Testing second-order perturbation theory for a linear rotor in an axial field

(a) A linear rotor has H = L² + V with V = −2 cos θ + 4 cos²θ, in units of its rotational constant. E₀ is its lowest energy with L_z = 1. Let C be the energy through second order in P = V. First order is too high and the second-order term is negative, which suggests E₀ ≥ C. Prove or refute this.
(b) As in (a), with V = −2 cos θ + 6 cos²θ.

Bounds are rounded outwards (lower ones down, upper ones up), and in the proof C is rounded towards E₀. Gaps and percentages come from the rounded numbers as printed.

(a) Writing ψ = f(θ) sin θ e^(iϕ) turns H into −∇² + V on f, where ∇²f = f″ + 3f′ cot θ, with weight sin³θ, and V gains the constant 2. With c = cos θ ∈ [−1, 1] and the constant 2 included, V = 4c² − 2c + 2.

Without P = 4c² − 2c the state is φ = 1, at energy 2. Averaging over the normalized measure, ⟨cⁿ⁺²⟩/⟨cⁿ⟩ = (n + 1)/(n + 5) and odd moments vanish, so ⟨c²⟩ = 1/5 and ⟨c⁴⟩ = 3/35. Then the first order is ⟨4c² − 2c⟩ = 4/5. The correction gφ solves −∇²g = −4c² + 2c + 4/5, and matching powers gives g = c/2 − 2c²/5. The second order is
  ⟨g(P − 4/5)⟩ = ⟨−8c⁴/5 + 14c³/5 − 17c²/25 − 2c/5⟩ = −24/175 − 17/125 = −239/875
so C = 2 + 4/5 − 239/875 = 2211/875 < 2.5269.

For real W(θ), integrating ‖f′ + Wf‖² by parts gives H = A†A + U, with A = d/dθ + W and U = V + div W − W², where div W = W′ + 3W cot θ. As A†A ≥ 0, E₀ ≥ inf U, and a number lies under U if the difference can be written with no negative term. With W = (bc + a) sin θ, U = b²c⁴ + 2abc³ + (a² − b² + 5b + 4)c² + (−2ab + 4a − 2)c − a² − b + 2, and inf U is largest near a = 0.378 and b = −0.718. For W = (11/30 − 7c/10) sin θ,
  div W = −7c²/2 + 22c/15 + 7/10 and W² = −49c⁴/100 + 77c³/150 + 16c²/45 − 77c/150 + 121/900
  U = 49c⁴/100 − 77c³/150 + 13c²/90 − c/50 + 2309/900
  U − 51/20 = (49/100)c²(c − 11/21)² + (1/100)(c − 1)² + 1/180 ≥ 0
so E₀ ≥ 51/20 = 2.55. That exceeds C, so the claim is true here.

Upper bound. The mean energy of any trial state is at least E₀. Take f = 1 + c/2, so that f′ = −(1/2) sin θ. Averaging over the normalized measure, ⟨cⁿ⁺²⟩/⟨cⁿ⟩ = (n + 1)/(n + 5) and odd moments vanish, so ⟨c²⟩ = 1/5 and ⟨c⁴⟩ = 3/35. Then
  norm = ⟨c²/4 + c + 1⟩ = 1/20 + 1 = 21/20
  kinetic = ⟨−c²/4 + 1/4⟩ = −1/20 + 1/4 = 1/5
  potential = ⟨c⁴ + 7c³/2 + 5c²/2 + 2⟩ = 3/35 + 1/2 + 2 = 181/70
and E₀ ≤ (1/5 + 181/70)/(21/20) = 130/49 < 2.6531.

A more flexible state does better. Take f = 1 + c/3 − c²/4, so that f′ = (c/2 − 1/3) sin θ. With ⟨c⁶⟩ = 1/21 as well,
  norm = ⟨c⁴/16 − c³/6 − 7c²/18 + 2c/3 + 1⟩ = 3/560 − 7/90 + 1 = 935/1008
  kinetic = ⟨−c⁴/4 + c³/3 + 5c²/36 − c/3 + 1/9⟩ = −3/140 + 1/36 + 1/9 = 37/315
  potential = ⟨c⁶/4 − 19c⁵/24 − 79c⁴/72 + 28c³/9 + 17c²/9 − 2c/3 + 2⟩ = 1/84 − 79/840 + 17/45 + 2 = 1157/504
and E₀ ≤ (37/315 + 1157/504)/(935/1008) = 12162/4675 < 2.6015.

So 2.5500 ≤ E₀ ≤ 2.6015, a gap of 1.8% of the height above the bottom of the well (2.85). Numerically (uncertified) E₀ ≈ 2.59847. On the same scale the lower bound misses it by 1.7%, and the upper bounds 2.6531 and 2.6015 by 1.9% and 0.11%. C ≈ 2.52686 lies below the numerical E₀ by 2.5% of that scale.

(b) With c = cos θ ∈ [−1, 1] and the constant 2 included, V = 6c² − 2c + 2.

Without P = 6c² − 2c the state is φ = 1, at energy 2. Averaging over the normalized measure, ⟨cⁿ⁺²⟩/⟨cⁿ⟩ = (n + 1)/(n + 5) and odd moments vanish, so ⟨c²⟩ = 1/5 and ⟨c⁴⟩ = 3/35. Then the first order is ⟨6c² − 2c⟩ = 6/5. The correction gφ solves −∇²g = −6c² + 2c + 6/5, and matching powers gives g = c/2 − 3c²/5. The second order is
  ⟨g(P − 6/5)⟩ = ⟨−18c⁴/5 + 21c³/5 − 7c²/25 − 3c/5⟩ = −54/175 − 7/125 = −319/875
so C = 2 + 6/5 − 319/875 = 2481/875 < 2.836.

With W = (bc + a) sin θ, U = b²c⁴ + 2abc³ + (a² − b² + 5b + 6)c² + (−2ab + 4a − 2)c − a² − b + 2, and inf U is largest near a = 0.343 and b = −1.04. For W = (1/3 − c) sin θ,
  div W = −5c² + 4c/3 + 1 and W² = −c⁴ + 2c³/3 + 8c²/9 − 2c/3 + 1/9
  U = c⁴ − 2c³/3 + c²/9 + 26/9
  U − 26/9 = c⁴ − 2c³/3 + c²/9 = c²(c − 1/3)² ≥ 0
so E₀ ≥ 26/9 > 2.888. That exceeds C, so the claim is true here.

Upper bound. Take f = 1 + c/2, so that f′ = −(1/2) sin θ. Averaging over the normalized measure, ⟨cⁿ⁺²⟩/⟨cⁿ⟩ = (n + 1)/(n + 5) and odd moments vanish, so ⟨c²⟩ = 1/5 and ⟨c⁴⟩ = 3/35. Then
  norm = ⟨c²/4 + c + 1⟩ = 1/20 + 1 = 21/20
  kinetic = ⟨−c²/4 + 1/4⟩ = −1/20 + 1/4 = 1/5
  potential = ⟨3c⁴/2 + 11c³/2 + 9c²/2 + 2⟩ = 9/70 + 9/10 + 2 = 106/35
and E₀ ≤ (1/5 + 106/35)/(21/20) = 452/147 < 3.075.

A more flexible state does better. Take f = 1 + 3c/10 − 2c²/5, so that f′ = (4c/5 − 3/10) sin θ. With ⟨c⁶⟩ = 1/21 as well,
  norm = ⟨4c⁴/25 − 6c³/25 − 71c²/100 + 3c/5 + 1⟩ = 12/875 − 71/500 + 1 = 3051/3500
  kinetic = ⟨−16c⁴/25 + 12c³/25 + 11c²/20 − 12c/25 + 9/100⟩ = −48/875 + 11/100 + 9/100 = 127/875
  potential = ⟨24c⁶/25 − 44c⁵/25 − 173c⁴/50 + 227c³/50 + 169c²/50 − 4c/5 + 2⟩ = 8/175 − 519/1750 + 169/250 + 2 = 2122/875
and E₀ ≤ (127/875 + 2122/875)/(3051/3500) = 8996/3051 < 2.949.

So 2.888 ≤ E₀ ≤ 2.949, a gap of 2.0% of the height above the bottom of the well (3.11). Numerically (uncertified) E₀ ≈ 2.9435. On the same scale the lower bound misses it by 1.8%, and the upper bounds 3.075 and 2.949 by 4.2% and 0.18%. C ≈ 2.8354 lies below the numerical E₀ by 3.5% of that scale.